Effective mass along ∇x from the ground state's density, in a hexagonal lattice with space group P3̄m1

In the infinite continuum, H = −∇² + (∇²√ρ)/√ρ has ground state √ρ, where

ρ = 1 + 0.5 C₁ − 0.2 C₂
C₁ = cos z
C₂ = cos(x − z) + cos(y + z) + cos(x − y + z)

The coordinates are the phases of the reciprocal basis vectors, in which ∇² = ∂x² + ∂x∂y + ∂y² + 0.5∂z². For small k along ∇x the lowest band is φ|k|². Bound φ = m/m*, which is also a mean-field condensate's superfluid fraction at this density.

Bounds are rounded outwards (lower ones down, upper ones up). Percentages come from the printed numbers.

For periodic u, the state √ρ exp(iκ(x + u)) has energy κ²J, where J = ⟨ρ|∇(x + u)|²⟩ is a mean over the cell. The best u is exact to order κ², so φ = min J. Subdividing the cell proves 0.04 ≤ ρ ≤ 1.96, so φ ≥ 0.04. By Cauchy–Schwarz, any conserved current also gives a lower bound. A uniform one gives φ ≥ 1/⟨1/ρ⟩ ≥ 0.71. At fixed x, ρ averages to 1, so no u(x) improves on φ ≤ 1.

Any u has a residual r = ∇·ρ∇(x + u), and correcting it would lower J by exactly ⟨r (−∇·ρ∇)⁻¹ r⟩. Replacing ρ there by its extremes puts the minimum between J − R/0.04 and J − R/1.96, where R = ⟨r (−∇²)⁻¹ r⟩. These eleven waves are needed, with −∇²f = tf:

wave | t | mean square
f₁ = sin(x − z) | 1.5 | 1/2
f₂ = sin(y + z) + sin(x − y + z) | 1.5 | 1
f₃ = sin x | 1 | 1/2
f₄ = sin y + sin(x − y) | 1 | 1
f₅ = sin(2x − y) + sin(x + y) | 3 | 1
f₆ = sin(x + 2z) | 3 | 1/2
f₇ = sin(x − 2z) | 3 | 1/2
f₈ = sin(y + 2z) + sin(x − y + 2z) | 3 | 1
f₉ = sin(y − 2z) + sin(x − y − 2z) | 3 | 1
f₁₀ = sin(2x − 2z) | 6 | 1/2
f₁₁ = sin(2y + 2z) + sin(2x − 2y + 2z) | 6 | 1

∇x·∇C₁ = 0 and ∇x·∇C₂ = −f₁ − 0.5 f₂. So u = 0 has r = 0.2 f₁ + 0.1 f₂ and R = 0.2²×(1/2)/1.5 + 0.1²×1/1.5 ≈ 0.02000, giving 0.500 ≤ φ ≤ 0.990, which gains nothing from below. Next vary u in f₁ and f₂.

−∇·(C₁∇f₁) = (1/2) f₃ + f₇
−∇·(C₂∇f₁) = (3/4) f₅ + (3/4) f₉ + (3/2) f₁₀
−∇·(C₁∇f₂) = (1/2) f₄ + f₈
−∇·(C₂∇f₂) = (3/4) f₅ + (3/2) f₆ − (3/4) f₉ + (3/2) f₁₁

With coefficients c₁ and c₂, J = 1 − 0.2 c₁ − 0.2 c₂ + 0.75 c₁² + 1.5 c₂². Near its minimum, u = 0.13 f₁ + 0.07 f₂ has J ≈ 0.9800 and
r = 0.005 f₁ − 0.005 f₂ − 0.0325 f₃ − 0.0175 f₄ + 0.03 f₅ + 0.021 f₆ − 0.065 f₇ − 0.035 f₈ + 0.009 f₉ + 0.039 f₁₀ + 0.021 f₁₁.
Then R ≈ 0.00257 (its largest parts being 27% from f₇, 21% from f₃ and 16% from f₈), so 0.915 ≤ φ ≤ 0.979. The best u has the symmetry of ∇x·∇ρ, and all such waves up to a cutoff give:

symmetrized waves in u | J ≤ | φ ≥ | φ ≤ | width/(1 − φ) | time
7 with t ≤ 1.5 | 0.980 | 0.932 | 0.979 | 198% | 6 ms
16 with t ≤ 3.5 | 0.978 | 0.965 | 0.977 | 51% | 0.8 ms
37 with t ≤ 7 | 0.9766 | 0.9726 | 0.9766 | 17% | 1 ms
85 with t ≤ 12 | 0.97635 | 0.97573 | 0.97634 | 2.6% | 7 ms
196 with t ≤ 21 | 0.97631 | 0.97617 | 0.97630 | 0.55% | 9 ms
439 with t ≤ 37.5 | 0.976290 | 0.976275 | 0.976290 | 0.063% | 36 ms
610 with t ≤ 47.5 | 0.9762890 | 0.9762839 | 0.9762889 | 0.021% | 57 ms

So 1.0242869 ≤ m*/m ≤ 1.0242923. Second order in ρ − 1 gives 1 − 0.02000, which is provably too high, by about 16% of 1 − φ. Along ∇z, φ lies in [0.8316, 0.8317], so that direction is heavier.

Changing the modulation gives:

ρ | second order | certified φ
1 + 0.25 C₁ − 0.1 C₂ | 0.9950 | [0.9948, 0.9949]
1 − 0.2 C₂ | 0.9800 | [0.9793, 0.9794]
1 + 0.5 C₁ | 1 | 1